Order of two Bloch levels at X in a tetragonal lattice with space group P4̄c2

A particle in the infinite continuum has H = −∇² + V, with

V = −0.2 C₁ − 0.4 C₂ − 0.1 C₃
C₁ = cos x + cos y
C₂ = sin x sin y sin z
C₃ = cos 2x sin 2z − cos 2y sin 2z

The coordinates are the phases bᵢ·r of the cell's reciprocal basis, so ∇² = ∂x² + ∂y² + 0.75∂z², with energies in units of ħ²b₁²/2m. Reciprocal vectors G = (h, j, l) have integer entries, and |G|² = h² + j² + 0.75l².

At Bloch vector k = (1/2, 0, 0), sector A is even under (x, y, z) → (−x, y, z + π) and (−x, −y, z). Sector B is even under (x, −y, z + π), and odd under (−x, y, z + π). Bound their lowest levels, E_A and E_B, and Δ = E_B − E_A.

Bounds are rounded outwards (lower ones down, upper ones up), and each term in a sum's upper bound is rounded up. Percentages and bounds on Δ come from the printed numbers.

Term by term V ≥ −(0.2×2 + 0.4×1 + 0.1×2) = −1, and subdividing the cell proves V ≥ v = −0.516.

Sector A has symmetrized waves of kinetic energy 0.25, 1.25, 2, …, of which eight are needed.

function | kinetic energy t | mean square
f₁ = cos(x/2) | 0.25 | 1/2
f₂ = cos(x/2) cos y | 1.25 | 1/4
f₃ = sin(x/2) sin y sin z | 2 | 1/8
f₄ = cos(3x/2) | 2.25 | 1/2
f₅ = sin(3x/2) sin y sin z | 4 | 1/8
f₆ = cos(3x/2) sin 2z | 5.25 | 1/4
f₇ = cos(x/2) cos 2y sin 2z | 7.25 | 1/8
f₈ = cos(5x/2) sin 2z | 9.25 | 1/4

C₁f₁ = (1/2) f₁ + f₂ + (1/2) f₄
C₂f₁ = (1/2) f₃ + (1/2) f₅
C₃f₁ = (1/2) f₆ − f₇ + (1/2) f₈
Vf₁ = −0.1 f₁ − 0.2 f₂ − 0.2 f₃ − 0.1 f₄ − 0.2 f₅ − 0.05 f₆ + 0.1 f₇ − 0.05 f₈

So f₁ has energy θ = 0.25 − 0.1 = 0.15, and squared couplings (after normalization) w₂ = 0.2²/2 = 0.02, w₃ = 0.2²/4 = 0.01, w₄ = 0.1² = 0.01, w₅ = 0.2²/4 = 0.01, w₆ = 0.05²/2 = 0.00125, w₇ = 0.1²/4 = 0.0025 and w₈ = 0.05²/2 = 0.00125. Orthogonal to f₁, H ≥ t + v ≥ 1.25 − 0.516 = 0.734. By the Schur complement, any E below 0.734 with Σ w/(t + v − E) ≤ θ − E is a lower bound. At E = 0.101 the sum is 0.02/0.633 + 0.01/1.383 + 0.01/1.633 + 0.01/3.383 + 0.00125/4.633 + 0.0025/6.633 + 0.00125/8.633 ≤ 0.0316 + 0.0073 + 0.0062 + 0.0030 + 0.0003 + 0.0004 + 0.0002 = 0.0490, and θ − E = 0.049, so E_A ≥ 0.101. Temple's inequality, with variance Σw = 0.055 and the second level at least 0.734, gives 0.15 − 0.055/0.584 ≥ 0.055. V averages −0.1 in f₂, so f₁ + u f₂ has energy (0.15 − 0.2 u + 0.575 u²)/(1 + 0.5 u²), and u = 0.2 gives E_A ≤ 0.131.

Sector B starts at t = 0.25, 1.25, 2, …, of which eight are needed.

function | t | mean square
g₁ = sin(x/2) | 0.25 | 1/2
g₂ = sin(x/2) cos y | 1.25 | 1/4
g₃ = cos(x/2) sin y sin z | 2 | 1/8
g₄ = sin(3x/2) | 2.25 | 1/2
g₅ = cos(3x/2) sin y sin z | 4 | 1/8
g₆ = sin(3x/2) sin 2z | 5.25 | 1/4
g₇ = sin(x/2) cos 2y sin 2z | 7.25 | 1/8
g₈ = sin(5x/2) sin 2z | 9.25 | 1/4

C₁g₁ = −(1/2) g₁ + g₂ + (1/2) g₄
C₂g₁ = (1/2) g₃ − (1/2) g₅
C₃g₁ = −(1/2) g₆ − g₇ + (1/2) g₈
Vg₁ = 0.1 g₁ − 0.2 g₂ − 0.2 g₃ − 0.1 g₄ + 0.2 g₅ + 0.05 g₆ + 0.1 g₇ − 0.05 g₈

Here θ = 0.25 + 0.1 = 0.35, and w₂ = 0.2²/2 = 0.02, w₃ = 0.2²/4 = 0.01, w₄ = 0.1² = 0.01, w₅ = 0.2²/4 = 0.01, w₆ = 0.05²/2 = 0.00125, w₇ = 0.1²/4 = 0.0025 and w₈ = 0.05²/2 = 0.00125. E must stay below 1.25 − 0.516 = 0.734. At E = 0.285 the sum is 0.02/0.449 + 0.01/1.199 + 0.01/1.449 + 0.01/3.199 + 0.00125/4.449 + 0.0025/6.449 + 0.00125/8.449 ≤ 0.0446 + 0.0084 + 0.0070 + 0.0032 + 0.0003 + 0.0004 + 0.0002 = 0.0641, and θ − E = 0.065, so E_B ≥ 0.285. Temple's inequality, with variance Σw = 0.055, gives 0.35 − 0.055/0.384 ≥ 0.206. V averages 0.1 in g₂, so g₁ + u g₂ has energy (0.35 − 0.2 u + 0.675 u²)/(1 + 0.5 u²), and u = 0.2 gives E_B ≤ 0.331.

So far 0.154 ≤ Δ ≤ 0.23, which already puts A lower. Now let P project on a sector's n functions of least kinetic energy, listed above or not. Ritz's upper bound ignores the rest. Schur's lower bound keeps the couplings to them, but lowers V to −0.516 among them. Aronszajn's lowers W = V + 0.516 ≥ 0 to WP(PWP)⁻¹PW, and also bounds the second level, which Temple's inequality needs.

sector | n | Ritz (upper) | Schur | Aronszajn | Temple | (upper − best lower)/splitting | time
A | 1 | 0.150 | 0.101 | 0.106 | 0.065 | 22% | 3 ms
A | 4 | 0.1255 | 0.1157 | 0.1160 | 0.1008 | 4.8% | 4 ms
A | 10 | 0.11836 | 0.11745 | 0.11746 | 0.11304 | 0.46% | 5 ms
A | 23 | 0.11803 | 0.11748 | 0.11748 | 0.11430 | 0.28% | 7 ms
A | 54 | 0.1175161 | 0.1175150 | 0.1175150 | 0.1175018 | 0.00056% | 14 ms
B | 1 | 0.350 | 0.286 | 0.291 | 0.228 | 30% | 3 ms
B | 4 | 0.325 | 0.312 | 0.312 | 0.299 | 6.6% | 4 ms
B | 10 | 0.31595 | 0.31499 | 0.31499 | 0.31053 | 0.49% | 4 ms
B | 23 | 0.31558 | 0.31503 | 0.31503 | 0.31193 | 0.28% | 6 ms
B | 54 | 0.3150780 | 0.3150766 | 0.3150766 | 0.3150600 | 0.00071% | 13 ms

Hence 0.1975605 ≤ Δ ≤ 0.1975630, and A is lower. Among all the levels at this k (uncertified), E_A is band 1 and E_B is band 2.

First-order perturbation theory gives Δ = 0.2. Second order gives 0.15 − 0.02/1 − 0.01/1.75 − 0.01/2 − 0.01/3.75 − 0.00125/5 − 0.0025/7 − 0.00125/9 ≈ 0.11587 for A, which is provably too low, by about 0.83% of |Δ|. For B it gives 0.35 − 0.02/1 − 0.01/1.75 − 0.01/2 − 0.01/3.75 − 0.00125/5 − 0.0025/7 − 0.00125/9 ≈ 0.31587, which is provably too high, by about 0.40% of |Δ|.

Against E_A ≈ 0.1175151 (from a more precise calculation), at n = 10 the Ritz value, 0.1183538, is 0.0008387 too high and the Schur bound, 0.1174578, is 0.0000573 too low. The omitted part of the state has mean kinetic energy 6.5 and mean potential −0.12 (uncertified), where the bound assumes −0.516. Giving every omitted function the least of their kinetic energies, 4.25, makes the Schur bound 0.1168274, which multiplies its error by 12. Using the floor −1 instead makes the Schur bound 0.1173757, which multiplies its error by 2.4.